Bounds on the spin states of a dimer of corner-sharing t₂g ions with five electrons

The cluster has six orbitals and five electrons, with model parameters in eV:
- ion A: orbitals xz, yz and xy at ε = 0, with xz raised by 1; U = 3, J = 0.7
- ion B: orbitals xz, yz and xy at ε = −2, with xz raised by 1; U = 3, J = 0.7
Each atom has Σ εᵢnᵢ + U Σ nᵢ↑nᵢ↓, plus Kanamori's (U − 5J/2)nᵢnⱼ − 2J Sᵢ·Sⱼ + J(c†ᵢ↑c†ᵢ↓cⱼ↓cⱼ↑ + h.c.) for each pair of its orbitals. The hopping −t Σσ (c†ᵢσ cⱼσ + h.c.) has t = 0.2 for A(xz)–B(xz) and A(yz)–B(yz).

E(S) is this finite model's lowest energy with total spin S, measured from −1.4 eV, the rounded minimum without hopping. Which spin is lowest, and how much of the Hilbert space does a proof need?

Bounds are rounded outwards (lower ones down, upper ones up, after a tiny safety margin that can shift even round values). Unless stated otherwise, differences and percentages come from the printed numbers, and those marked ≤ are rounded up.

Write n(s) for an atom with n electrons and spin s. The atomic multiplets used below are
- A: 1(1/2) at 0; 2(1) at 0.9 and 1.9; 2(0) at 2.3 and 3.3; 3(3/2) at 3.7; 3(1/2) at 5.279, 5.8 and 7.721; 4(1) at 9.9; 4(0) at 11.3
- B: 1(1/2) at −2; 2(1) at −3.1 and −2.1; 3(3/2) at −2.3; 3(1/2) at −0.721, −0.2 and 1.721; 4(1) at 1.9

Sort the states of spin S into classes by the multiplet on each atom. If a state's parts have lengths xₖ, then ⟨H⟩ ≥ Σ fₖxₖ² − 2Σ τₖₗxₖxₗ, where fₖ is class k's atomic energy and τₖₗ, for l < k, is the norm of the hopping between two classes. So this comparison matrix's lowest eigenvalue bounds E(S) from below. H also conserves the parity of the electron count in each of {A(xz), B(xz)}, {A(yz), B(yz)}, A(xy) and B(xy), so each parity sector can have its own matrix, and E(S) is at least the least of their bounds. Numerically a lowest state lies in (odd, even, odd, odd) for S = 1/2, 3/2 and 5/2. There the matrix has 18 classes for S = 1/2, 12 classes for S = 3/2 and two classes for S = 5/2, of which the table lists the main ones.

class | A B | f | τ to earlier rows, S = 1/2 | τ to earlier rows, S = 3/2 | τ to earlier rows, S = 5/2 | x² at the bound, S = 1/2 | true weight
1 | 2(1) 3(3/2) | 0 | – | – | – | 0.990 | 0.990
2 | 2(0) 3(3/2) | 1.4 | no such state | – | no such state | – | –
3 | 3(3/2) 2(1) | 2 | 0.0667 to 1 | 0.133 to 1 | 0.200 to 1 | 0.001 | 0.001
4 | 2(1) 3(1/2) | 2.1 | 0.189 to 3 | 0.149 to 3 | no such state | 0.00009 | 0.00003
5 | 2(1) 3(1/2) | 2.579 | 0.220 to 3 | 0.174 to 3 | no such state | 0.00005 | 0.00004
6 | 1(1/2) 4(1) | 3.3 | 0.231 to 1, 0.0817 to 4, 0.0954 to 5 | 0.183 to 1, 0.141 to 2, 0.163 to 4, 0.191 to 5 | no such state | 0.005 | 0.005
7 | 2(0) 3(1/2) | 3.5 | 0.141 to 6 | no such state | no such state | 0.00006 | 0.00002
8 | 2(0) 3(1/2) | 3.979 | 0.165 to 6 | no such state | no such state | 0.00003 | 0.00003
9 | 3(1/2) 2(1) | 4.1 | 0.189 to 1, 0.0667 to 4, 0.0779 to 5, 0.200 to 7, 0.234 to 8 | 0.149 to 1, 0.200 to 2, 0.133 to 4, 0.156 to 5 | no such state | 0.002 | 0.002
10 | 3(1/2) 2(1) | 4.579 | 0.220 to 1, 0.0779 to 4, 0.00904 to 5, 0.135 to 7, 0.0157 to 8 | 0.174 to 1, 0.135 to 2, 0.156 to 4, 0.0181 to 5 | no such state | 0.002 | 0.002
11 | 2(1) 3(1/2) | 5.021 | 0.0694 to 3, 0.0301 to 6, 0.0245 to 9, 0.0287 to 10 | 0.0549 to 3, 0.0601 to 6, 0.0491 to 9, 0.0573 to 10 | no such state | <10⁻⁵ | <10⁻⁵
12 | 3(1/2) 2(1) | 7.021 | 0.0694 to 1, 0.0245 to 4, 0.0287 to 5, 0.0425 to 7, 0.0497 to 8, 0.0910 to 11 | 0.0549 to 1, 0.0425 to 2, 0.0491 to 4, 0.0573 to 5, 0.182 to 11 | no such state | 0.0001 | 0.0001
13 | 4(1) 1(1/2) | 9.3 | 0.231 to 3, 0.0817 to 9, 0.0954 to 10, 0.0301 to 12 | 0.183 to 3, 0.163 to 9, 0.191 to 10, 0.0601 to 12 | no such state | <10⁻⁵ | <10⁻⁵
14 | 4(0) 1(1/2) | 10.7 | 0.245 to 9, 0.165 to 10, 0.0521 to 12 | no such state | no such state | <10⁻⁵ | <10⁻⁵
the rest | … | … | … | … | … | <0.0001 | <0.0001

With their entries unrounded, the whole matrices' lowest eigenvalues are at least −0.03868, −0.03231 and −0.01981. Next, keep all states below a cut in f. Alone they give an upper bound. Keeping their coupling to the rest, whose own block is replaced by floors from its comparison matrix, gives a lower bound. For S = 1/2 the cuts keep 1, 17, 118 and 181 of 210 states. The last row is a verified diagonalization, and the others took 0.8 s in all.

method | E(1/2) | E(3/2) | E(5/2)
classes by charge alone | ≥ −0.1807 | ≥ −0.1115 | ≥ −0.0199
classes by multiplet | ≥ −0.0390 | ≥ −0.0325 | ≥ −0.0199
classes by multiplet and parity | ≥ −0.0387 | ≥ −0.0324 | ≥ −0.0199
cut at 1 eV | [−0.0387, 0.0001] | [−0.0324, 0.0001] | [−0.0199, 0.0001]
cut at 3 eV | [−0.0386, −0.0022] | [−0.0318, −0.0089] | [−0.0199, −0.0198]
cut at 6 eV | [−0.0384, −0.0375] | [−0.0318, −0.0312] | [−0.0199, −0.0198]
cut at 10 eV | [−0.0384, −0.0383] | [−0.0318, −0.0317] | [−0.0199, −0.0198]
all states | [−0.03835, −0.03834] | [−0.03173, −0.03172] | [−0.01981, −0.01980]

For S = 1/2 the multiplet bound in the sector shown misses the last row's upper end by 0.00034 eV, or 0.89% of |E(1/2)|, which measures the gain from hopping. Making the true state's couplings between classes all negative accounts for 29% of the unrounded slack; that part is interference around loops of classes. The ground state is a doublet, and the quartet is 6.61 to 6.63 meV higher. Given its upper bound, the rows down to classes by multiplet already exclude the other spins shown. Successive intervals from S = 1/2 are in the ratio 1 : 1.80, where a Heisenberg coupling gives 1 : 5/3 and pure double exchange gives equal ones.

With every hopping scaled, the bound by multiplet and parity and a numerical eigenvector give these brackets.

factor | E(1/2) | E(3/2) | E(5/2) | width/|E(1/2)|
0.25 | [−0.00240, −0.00239] | [−0.00197, −0.00196] | [−0.00125, −0.00124] | –
0.5 | [−0.00961, −0.00958] | [−0.00792, −0.00788] | [−0.00499, −0.00498] | ≤0.32%
1.5 | [−0.0881, −0.0862] | [−0.0751, −0.0721] | [−0.04404, −0.04403] | 2.2%
2 | [−0.1591, −0.1533] | [−0.1393, −0.1300] | [−0.07704, −0.07703] | 3.8%